Closed-form bounds for a benzenoid C₃₄H₂₀ hydrocarbon of eight rings in the Hubbard model

The molecule is C₃₄H₂₀, with the SMILES c1ccc2c(c1)ccc1cc3ccc4cc5c(ccc6c7ccccc7ccc56)cc4c3cc12. Its 34 carbons, numbered in that order, have one π orbital each, and the 41 bonds are 1–2–3–4–5–6, 7–8–…–29, 30–31–32–33–34, 1–6, 4–34, 5–7, 9–34, 11–32, 14–31, 16–29, 17–30, 20–29 and 21–26. The Hamiltonian is H = −t Σ hᵢⱼ + U Σ nᵢ↑nᵢ↓, where hᵢⱼ = Σσ (c†ᵢσ cⱼσ + h.c.) hops along a bond. Here t = 1 and U = 1, so energies are in units of t.

We bracket E₀, the lowest energy of this finite lattice model with 34 π electrons, from the bond graph and its spectrum. Working figures are rounded, while bounds come from interval arithmetic.

Bounds are rounded outwards (lower ones down, upper ones up), and working figures to the nearest. Gaps and percentages come from the printed bounds.

The graph is bipartite, with the 17 atoms 1, 3, 5, 8, 10, 12, 14, 16, 18, 20, 22, 24, 26, 28, 30, 32 and 34 on one sublattice and 17 on the other, so by Lieb's theorem the ground state has spin 0. Its adjacency matrix A has no zero eigenvalues, and the eigenvalues are ±x, where y = x² solves y¹⁷ − 41y¹⁶ + 758y¹⁵ − … − 2116 = 0. So x = 2.5653, 2.4658, 2.2946, 2.0679, 1.8191, 1.6012, 1.5440, 1.4847, 1.3445, 1.3104, 1.1529, 1.0776, 0.8685, 0.8085, 0.6843, 0.5151 and 0.4237. Dropping the repulsion gives E₀ ≥ −2Σx ≥ −48.057.

Langer and Mattis's bound splits H − 8.5 by spin, into two copies of Tσ + 0.25Σsᵢ(nᵢσ − ½), where Tσ is one spin's hopping and sᵢ = 2nᵢ,−σ − 1 = ±1 is conserved. With s the diagonal matrix of those signs, each is at least −½tr√(A² + 0.0625 − 0.25(As + sA)). Changing sign on one sublattice reverses only the last term, so by concavity it can be dropped:
E₀ ≥ 8.5 − tr√(A² + 0.0625) ≈ 8.5 − 2(2.5775 + 2.4784 + 2.3082 + 2.0830 + 1.8362 + 1.6206 + 1.5641 + 1.5056 + 1.3675 + 1.3340 + 1.1797 + 1.1062 + 0.9038 + 0.8463 + 0.7285 + 0.5726 + 0.4920) = −40.5084, and the certified bound is E₀ ≥ −40.509.

Counting closed walks avoids the eigenvalues. From tr A² = 82, Jensen's inequality gives E₀ ≥ 8.5 − 34√(41/17 + 0.0625) ≥ −44.982. The graph has 41 bonds, 62 two-bond paths, 94 three-bond paths, 14 three-armed stars and eight 6-cycles, so tr A⁴ = 2×41 + 4×62 = 330 and tr A⁶ = 2×41 + 12×62 + 6×94 + 12×14 + 12×8 = 1654. The Gauss rule with these moments of y = x² has nodes at the roots of 562y² − 3647y + 3341, 1.10387 and 5.38545, with weights 23.61402 and 10.38598. It can only overestimate √(y + 0.0625), whose fourth derivative is negative, so E₀ ≥ −41.245, which recovers 84% of the 4.473 that Jensen lost.

From above, the free determinant has double occupancy 1/4 on each atom, so E₀ ≤ 8.5 − 2Σx ≤ −39.556.

The free determinant Φ can also be mixed with Σ(nᵢ↑ − ½)(nᵢ↓ − ½)Φ. Φ's bond orders pᵢⱼ = (sign A)ᵢⱼ run from 0.444 on 31–32 to 0.783 on 12–13. Before rounding, they have Σp⁴ = 5.717 over all pairs and Σp³ = 8.863 over bonds. By Wick's theorem the new state has norm² v = (34 + 2×5.717)/16 = 2.840, and lies (48.056 + 2×8.863)/(4v) = 5.791 above Φ. This two-state mixture has about −39.556 + 2.8955 − √(2.8955² + v), and gives E₀ ≤ −40.010.

With the two-state mixture, −40.509 ≤ E₀ ≤ −40.010, a gap of 1.2% of that state's binding energy from separate atoms. Redoing the closed-form constructions at other U gives:

U | E₀ ≥ | ≤ free determinant | ≤ two-state mixture | gap to the best of these
0.25 | −45.993 | −45.931 | −45.961 | 0.070%
0.5 | −44.050 | −43.806 | −43.926 | 0.28%
2 | −34.629 | −31.056 | −32.603 | 6.2%
3 | −30.009 | −22.556 | −25.486 | 18%
4 | −26.322 | −14.056 | −18.496 | 42%